Frustrating spins 1 on a pair of butterflies sharing a body site

All 7 sites have spin s = 1. H = Σ J Sᵢ·Sⱼ over 10 bonds:
J = 2 on 2–5, 2–7
J = 1 on 1–2, 2–4, 2–6, 3–6, 3–7
J = x on 1–4, 1–5, 2–3
As x rises from 0, bound the first point x* at which the ground state's total spin changes.

Bounds are rounded outwards (lower ones down, upper ones up), and the intercepts and slopes of the states' lines are rounded up. Percentages come from the printed bounds.

Write H = A + xB. For x ≤ 0, Lieb–Mattis applies to the sublattices {1,4,5,6,7} and {2,3}, of spins 5×1 = 5 and 2×1 = 2, so S = 3. Let E be the lowest energy with S = 3, and F that of the other 7 sectors. Certified diagonalization (<0.1 s) gives, at x = 0:
S | multiplets | energy ≥ | slope ⟨B⟩ ≤
0 | 36 | −8.658 | −0.799
1 | 91 | −9.628 | −1.096
2 | 105 | −10.429 | 0.384
3 | 84 | −11.296 | 2.874
4 | 49 | −9.490 | 2.245
5 | 21 | −6.736 | 1.460
6 | 6 | 0.263 | 2.316
The one sector left out has energy ≥ 8.999.

Split B into solvable pieces, with S(…) summing spins:
  S₁·S(4,5) ≥ −1×(2 + 1) = −3
  S₂·S₃ ≥ −1×(1 + 1) = −2
So B ≥ −3 − 2 = −5. By Weyl, F ≥ −10.429 − 5x while E's state at x = 0 gives E ≤ −11.295 + 2.874x, so x* ≥ 0.866/7.874 ≥ 0.109.

E and F are concave, so they lie above their chords and below their states' lines ⟨A⟩ + x⟨B⟩. The spin holds while one of E's lines is under F's chords, and has changed once one of F's lines is under E's chords. A coarse scan first finds the spin changed at x = 0.5, so start there.
x = 0.5: E ≥ −9.875 with line −11.274 + 2.801x, and F ≥ −10.514 (S = 1) with line −9.514 − 1.997x.
  −11.295 + 2.874x minus F's chord is −0.866 at 0 and 0.656 at 0.5, so x* ≥ 0.5×0.866/1.522 ≥ 0.284.
  S = 2's line from x = 0, −10.428 + 0.384x, minus E's chord is 0.868 at 0 and −0.361 at 0.5, so x* ≤ 0.5×0.868/1.229 ≤ 0.354.
x = 0.3: E ≥ −10.439 with line −11.29 + 2.838x, and F ≥ −10.385 (S = 2) with line −10.385 + 0.006x.
  [0, 0.3] is safe: at worst, at 0.3, −10.438 < −10.385.
  −11.29 + 2.838x minus F's chord is −0.0536 at 0.3 and 0.643 at 0.5, so x* ≥ 0.3 + 0.2×0.0536/0.6966 ≥ 0.3153.
  −10.385 + 0.006x minus E's chord is 0.0558 at 0.3 and −0.507 at 0.5, so x* ≤ 0.3 + 0.2×0.0558/0.5628 ≤ 0.3199.
x = 0.322: E ≥ −10.3766 with line −11.289 + 2.8337x, and F ≥ −10.3845 (S = 2) with line −10.382 − 0.0074x.
  −11.289 + 2.8337x minus F's chord is −0.05389 at 0.3 and 0.0079514 at 0.322, so x* ≥ 0.3 + 0.022×0.05389/0.0618414 ≥ 0.3191.
  −10.382 − 0.0074x minus E's chord is 0.05478 at 0.3 and −0.0077828 at 0.322, so x* ≤ 0.3 + 0.022×0.05478/0.0625628 ≤ 0.3193.

So 0.3191 ≤ x* ≤ 0.3193. The width is 0.063% of the lower end, and Weyl's bound reached 34% of that end. To first order in x, S = 2 would cross at (−10.429 + 11.296)/(2.874 − 0.384) ≈ 0.348. Classical spins start to cant near 0.360. Further diagonalization finds a ground state with S = 2 at x = 0.32; S = 1 at x = 0.5, 1, 1.5 and 2; S = 2 at x = 3 and 5; S = 1 at x = 10.